Bottom of the lowest band, from local energies, in a hexagonal lattice with space group P6̄m2

A particle in the infinite continuum has H = −∇² + V, where

V = −0.2 C₁ − 0.2 C₂
C₁ = [cos x + cos y + cos(x − y)] cos z
C₂ = [sin x − sin y − sin(x − y)] cos z

The coordinates are the phases bᵢ·r of the cell's reciprocal basis, so ∇² = ∂x² + ∂x∂y + ∂y² + 1.5∂z², with energies in units of ħ²b₁²/2m. Reciprocal vectors G = (h, j, l) have integer entries, and |G|² = h² + hj + j² + 1.5l². Bound the least energy E₀, which is measured from V's mean.

Bounds are rounded outwards (lower ones down, upper ones up). Percentages come from the printed numbers.

Term by term V ≥ −(0.2×3 + 0.2×3) = −1.2, and subdividing the cell proves V ≥ v = −0.82. To improve on E₀ ≥ −0.82, write H = (∇ + ∇S)†·(∇ + ∇S) + ε, with S real and periodic. Here ε = V + ∇²S − |∇S|² is the local energy of exp(−S). The first term is nonnegative and annihilates exp(−S), so min ε ≤ E₀ ≤ max ε (Barta).

Build S from C₁ and C₂. Each symmetrized wave C below has −∇²C = tC, so its coefficient in ∇Cᵢ·∇Cⱼ is that in CᵢCⱼ times (tᵢ + tⱼ − t)/2.

wave | t | size at most
C₁ | 2.5 | 3
C₂ | 2.5 | 3
C₃ = cos x + cos y + cos(x − y) | 1 | 3
C₄ = sin x − sin y − sin(x − y) | 1 | 3
C₅ = cos(2x − y) + cos(x − 2y) + cos(x + y) | 3 | 3
C₆ = cos 2x + cos 2y + cos(2x − 2y) | 4 | 3
C₇ = sin 2x − sin 2y − sin(2x − 2y) | 4 | 3
C₈ = cos 2z | 6 | 1
C₉ = [cos x + cos y + cos(x − y)] cos 2z | 7 | 3
C₁₀ = [sin x − sin y − sin(x − y)] cos 2z | 7 | 3
C₁₁ = [cos(2x − y) + cos(x − 2y) + cos(x + y)] cos 2z | 9 | 3
C₁₂ = [cos 2x + cos 2y + cos(2x − 2y)] cos 2z | 10 | 3
C₁₃ = [sin 2x − sin 2y − sin(2x − 2y)] cos 2z | 10 | 3

C₁² = 3/4 + (1/2) C₃ + (1/2) C₅ + (1/4) C₆ + (3/4) C₈ + (1/2) C₉ + (1/2) C₁₁ + (1/4) C₁₂, so |∇C₁|² = 15/8 + C₃ + (1/2) C₅ + (1/8) C₆ − (3/8) C₈ − (1/2) C₉ − C₁₁ − (5/8) C₁₂
C₁C₂ = −(1/2) C₄ + (1/4) C₇ − (1/2) C₁₀ + (1/4) C₁₃, so ∇C₁·∇C₂ = −C₄ + (1/8) C₇ + (1/2) C₁₀ − (5/8) C₁₃
C₂² = 3/4 − (1/2) C₃ + (1/2) C₅ − (1/4) C₆ + (3/4) C₈ − (1/2) C₉ + (1/2) C₁₁ − (1/4) C₁₂, so |∇C₂|² = 15/8 − C₃ + (1/2) C₅ − (1/8) C₆ − (3/8) C₈ + (1/2) C₉ − C₁₁ + (5/8) C₁₂

For S = s₁C₁ + s₂C₂, ε has mean −1.875 s₁² − 1.875 s₂², and its terms include C₁ times −0.2 − 2.5 s₁ and C₂ times −0.2 − 2.5 s₂.

The coefficients −0.08 and −0.08 would make ∇²S cancel V. Taking just that, S = −0.08 C₁ − 0.08 C₂ gives
ε = −0.024 + 0.0128 C₄ − 0.0064 C₅ − 0.0016 C₇ + 0.0048 C₈ − 0.0064 C₁₀ + 0.0128 C₁₁ + 0.008 C₁₃.
The waves add up to at most 0.14880 in size, so E₀ ≥ −0.1728.

Tuned for the true minimum, S = −0.075 C₁ − 0.07 C₂ gives
ε = −0.019734375 − 0.0125 C₁ − 0.025 C₂ − 0.000725 C₃ + 0.0105 C₄ − 0.0052625 C₅ − 0.000090625 C₆ − 0.0013125 C₇ + 0.003946875 C₈ + 0.0003625 C₉ − 0.00525 C₁₀ + 0.010525 C₁₁ + 0.000453125 C₁₂ + 0.0065625 C₁₃.
Subdivision proves −0.1435 ≤ ε ≤ 0.084 everywhere.

Since min ε is concave in S, it can be maximized numerically, and then proved by subdivision. The listed waves join S in order of their terms' sizes in the last ε above. The shortfall is measured from the upper end of −0.024414 ≤ E₀ ≤ −0.024413, which Ritz's method and a Schur complement give in 790 fully symmetric functions (the ground state is positive, so it has that symmetry).

waves in S | rounded coefficients of C₁, C₂ | E₀ ≥ | relative shortfall | time
C₁ and C₂ | −0.075, −0.070 | −0.1435 | 488% | 30 ms
+ C₄, C₁₁ | −0.073, −0.076 | −0.0731 | 199% | 86 ms
+ C₅, C₁₀, C₁₃ | −0.080, −0.079 | −0.0328 | 34% | 1.1 s
+ C₃, C₆, C₇, C₈, C₉, C₁₂ | −0.080, −0.080 | −0.0297 | 22% | 2.0 s
+ 13 more from the previous row's ε | −0.080, −0.080 | −0.02518 | 3.1% | 0.8 s

The dual of the first row minimizes the energy over densities subject only to the uncertainty relation ⟨−∇²⟩ ≥ (25/16) ⟨C₁⟩²/⟨15/8 + C₃ + (1/2) C₅ + (1/8) C₆ − (3/8) C₈ − (1/2) C₉ − C₁₁ − (5/8) C₁₂⟩ and those for other mixtures of C₁ and C₂. These means are uncertified:

mean of | relaxed density | ground state
C₁ | 0.48 | 0.12
C₂ | 0.82 | 0.12
−∇² | 0.12 | 0.025

Second-order perturbation theory gives −0.2²×(3/4)/2.5 − 0.2²×(3/4)/2.5 ≈ −0.02400, which is provably too high, by about 1.7% of |E₀|.